Four strictly correlated electrons in a dot of 11 squares

In the continuous plane, the density ρ is constant on unit squares, listed with their lowest corners: A (1,0) 0.3, B (2,0) 0.95, C (0,1) 0.2, D (1,1) 0.35, E (2,1) 0.35, F (3,1) 0.2, G (1,2) 0.95, H (3,2) 0.1, J (0,3) 0.15, K (1,3) 0.3, L (2,3) 0.15. Pairs at distance d repel with w = 1/d. V is the least mean repulsion of any plan, a joint distribution of the 4 positions with density ρ.

Bounds on V are rounded outwards (lower ones down, upper ones up). Gaps come from the printed numbers.

With ∫rρ = (7.7, 7) and ∫r²ρ ≈ 34.47, the mean d² of a pair is at most (2/3)(34.47 − 108.29/4) ≈ 4.93, which would need a fixed centre of mass. As w is falling and convex in d², V ≥ 2.702.

A plan on cell centres becomes a continuous one, with the same distances, when all particles slide together across their cells. This one gives V ≤ 3.574:
probability | cells | d² | repulsion, rounded
0.2 | ABGK | 1, 4, 9, 5, 10, 1 | 1.00000 + 0.50000 + 0.33333 + 0.44721 + 0.31623 + 1.00000 = 3.59677
0.05 | ABGL | 1, 4, 10, 5, 9, 2 | 1.00000 + 0.50000 + 0.31623 + 0.44721 + 0.33333 + 0.70711 = 3.30388
0.05 | AEGK | 2, 4, 9, 2, 5, 1 | 0.70711 + 0.50000 + 0.33333 + 0.70711 + 0.44721 + 1.00000 = 3.69476
0.15 | BCEG | 5, 1, 5, 4, 2, 2 | 0.44721 + 1.00000 + 0.44721 + 0.50000 + 0.70711 + 0.70711 = 3.80864
0.05 | BCFG | 5, 2, 5, 9, 2, 5 | 0.44721 + 0.70711 + 0.44721 + 0.33333 + 0.70711 + 0.44721 = 3.08918
0.1 | BDFG | 2, 2, 5, 4, 1, 5 | 0.70711 + 0.70711 + 0.44721 + 0.50000 + 1.00000 + 0.44721 = 3.80864
0.05 | BDFK | 2, 2, 10, 4, 4, 8 | 0.70711 + 0.70711 + 0.31623 + 0.50000 + 0.50000 + 0.35355 = 3.08400
0.1 | BDGH | 2, 5, 5, 1, 5, 4 | 0.70711 + 0.44721 + 0.44721 + 1.00000 + 0.44721 + 0.50000 = 3.54874
0.1 | BDGL | 2, 5, 9, 1, 5, 2 | 0.70711 + 0.44721 + 0.33333 + 1.00000 + 0.44721 + 0.70711 = 3.64197
0.15 | BEGJ | 1, 5, 13, 2, 8, 2 | 1.00000 + 0.44721 + 0.27735 + 0.70711 + 0.35355 + 0.70711 = 3.49233

For a lower bound, take any plan and round each coordinate up or down at random, independently and without bias, to a mesh of spacing h. That adds a variance of h²/6 on average, so if w″ ≤ κ the repulsion rises by at most κh²/6 for each pair and axis, or 2κh² in all. Lowering 1/d to (3c² − d²)/(2c³) for d < c makes κ = 2/c³. Whatever the plan, each cell's weight goes equally to its corners, giving node occupations m. So for any potential u on the nodes, the rounded plan costs at least the mesh bound, Σmu + min(repulsion − Σu), minimized over all their configurations. For h = 1 and c = 2.1, with an optimal u rounded:
y = 0, x = 1, 2, 3: m = 0.075, 0.3125, 0.2375; u = 0.327, 0.486, 0.36
y = 1, x = 0, 1, 2, 3, 4: m = 0.05, 0.2125, 0.4875, 0.375, 0.05; u = 0.261, 0.645, 0.801, 0.638, 0.254
y = 2, x = 0, 1, 2, 3, 4: m = 0.05, 0.375, 0.4125, 0.1625, 0.075; u = 0.334, 0.72, 0.876, 0.657, 0.264
y = 3, x = 0, 1, 2, 3, 4: m = 0.0375, 0.35, 0.35, 0.0625, 0.025; u = 0.198, 0.549, 0.64, 0.445, 0.094
y = 4, x = 0, 1, 2, 3: m = 0.0375, 0.1125, 0.1125, 0.0375; u = 0, 0.206, 0.248, 0.133
Rounded down, Σmu is 2.3388 and the minimum is 0.4033, with particles at (3, 0), (1, 1), (2, 3) and (2, 3).

Finer meshes, with upper bounds from sliding plans across cells of side h (the best of which stands for V in gap/V), give
h | nodes | c | mesh bound | 2κh², rounded up | V ≥ | V ≤ | gap/V | time
1 | 22 | 2.1 | 2.742 | 0.432 | 2.310 | 3.574 | 39% | 0.05 s
1/2 | 66 | 1.7 | 2.998 | 0.204 | 2.794 | 3.263 | 15% | 0.8 s
1/3 | 132 | 1.6 | 3.057 | 0.109 | 2.948 | 3.207 | 8.1% | 9 s

Averages over the finest plan (uncertified):
one electron in | the others' centre | nearest neighbour
A, around (1.5, 0.5) | (2.0, 2.1) | 1.4
B, around (2.5, 0.5) | (1.7, 2.2) | 1.4
C, around (0.5, 1.5) | (2.3, 1.7) | 1.7
D, around (1.5, 1.5) | (2.2, 1.9) | 1.3
E, around (2.5, 1.5) | (1.7, 1.8) | 1.4
F, around (3.5, 1.5) | (1.6, 1.8) | 1.6
G, around (1.5, 2.5) | (2.1, 1.5) | 1.5
H, around (3.5, 2.5) | (1.7, 1.5) | 2.0
J, around (0.5, 3.5) | (2.0, 1.3) | 1.7
K, around (1.5, 3.5) | (2.1, 1.2) | 1.5
L, around (2.5, 3.5) | (1.9, 1.3) | 1.7